Temple's inequality by Wick ordering in two dimensions

(a) A particle in two dimensions has H = −∇² + V with V = x⁴/2 + x²y² + y⁴/2 + 4x² (ħ²/2m = 1). E₀ is its lowest energy. Enclose E₀ from the mean and variance of H in a Gaussian.
(b) As in (a), with V = x⁴/2 + x²y² + y⁴ + 4x².

Bounds are rounded outwards (lower ones down, upper ones up), and energy variances are rounded up. Gaps and percentages come from the rounded numbers as printed.

(a) The ground state is unchanged by every reversal of coordinates that keeps V; let E₁ be the next such level. With V₀ = 25x²/4 + 9y²/4,
  V − V₀ = (1/2)(x² + y² − 9/4)² − 81/32
V₀'s first such excited state is the one that grows as y² times its Gaussian, at 5/2 + 3/2 + 3 + 3 = 10, so E₁ ≥ 10 − 81/32 > 37/5 = ρ. If E₁ ≥ ρ, then (H − E₀)(H − ρ) ≥ 0, so a state of mean energy η < ρ and variance σ² gives Temple's bounds η − σ²/(ρ − η) ≤ E₀ ≤ η.

If a Gaussian φ² gives x the variance α, the Wick powers :x²: = x² − α, :x³: = x³ − 3αx and :x⁴: = x⁴ − 6αx² + 3α² are orthogonal, with ⟨(:xⁿ:)²⟩ = n!αⁿ. Mixed powers are their products. In them, the constant term of Hφ/φ is η and the rest gives σ².

Take φ = e^(−x² − y²/2), with variances (1/4, 1/2). Then
  Hφ/φ = x⁴/2 + x²y² + y⁴/2 − y² + 3
    = (1/2):x⁴: + :x²y²: + (1/2):y⁴: + (5/4):x²: + (3/4):y²: + 99/32
  σ² = (1/2)²(3/32) + (1/16) + (1/2)²(3/2) + (5/4)²(1/8) + (3/4)²(1/2) ≤ 0.938
with 40% of that from :y⁴:. So η = 99/32 and E₀ ≥ 99/32 − 0.938/(37/5 − 99/32) > 2.875.

Take φ = e^(−9x²/8 − 5y²/8), with variances (2/9, 2/5). Then
  Hφ/φ = x⁴/2 + x²y² + y⁴/2 − 17x²/16 − 25y²/16 + 7/2
    = (1/2):x⁴: + :x²y²: + (1/2):y⁴: + (1/240):x²: − (101/720):y²: + 8213/2700
  σ² = (1/2)²(128/2187) + (64/2025) + (1/2)²(384/625) + (1/240)²(8/81) + (101/720)²(8/25) ≤ 0.207
with 74% of that from :y⁴:. So η = 8213/2700 and E₀ ≥ 8213/2700 − 0.207/(37/5 − 8213/2700) > 2.994.

So 2.994 ≤ E₀ ≤ 3.042, a gap of 1.6% of the zero-point energy. Numerically (uncertified) E₀ ≈ 3.0250. On the same scale the lower bounds 2.875 and 2.994 miss it by 5.0% and 1.0%, and the upper bounds 3.094 and 3.042 by 2.3% and 0.56%.

(b) With V₀ = 25x²/4 + 4y²,
  V − V₀ = (1/2)(x² + y² − 9/4)² + (1/2)(y² − 7/4)² − 65/16
V₀'s first such excited state is the one that grows as y² times its Gaussian, at 5/2 + 2 + 4 + 4 = 25/2, so E₁ ≥ 25/2 − 65/16 > 42/5 = ρ.

Take φ = e^(−x² − y²), with variances (1/4, 1/4). Then
  Hφ/φ = x⁴/2 + x²y² + y⁴ − 4y² + 4
    = (1/2):x⁴: + :x²y²: + :y⁴: + :x²: − (9/4):y²: + 107/32
  σ² = (1/2)²(3/32) + (1/64) + (3/32) + (1/8) + (9/4)²(1/8) ≤ 0.891
with 71% of that from :y²:. So η = 107/32 and E₀ ≥ 107/32 − 0.891/(42/5 − 107/32) > 3.167.

Take φ = e^(−9x²/8 − 3y²/4), with variances (2/9, 1/3). Then
  Hφ/φ = x⁴/2 + x²y² + y⁴ − 17x²/16 − 9y²/4 + 15/4
    = (1/2):x⁴: + :x²y²: + :y⁴: − (1/16):x²: − (1/36):y²: + 701/216
  σ² = (1/2)²(128/2187) + (16/729) + (8/27) + (1/16)²(8/81) + (1/36)²(2/9) ≤ 0.334
with 89% of that from :y⁴:. So η = 701/216 and E₀ ≥ 701/216 − 0.334/(42/5 − 701/216) > 3.180.

So 3.180 ≤ E₀ ≤ 3.246, a gap of 2.0% of the zero-point energy. Numerically (uncertified) E₀ ≈ 3.2251. On the same scale the lower bounds 3.167 and 3.180 miss it by 1.8% and 1.4%, and the upper bounds 3.344 and 3.246 by 3.7% and 0.65%.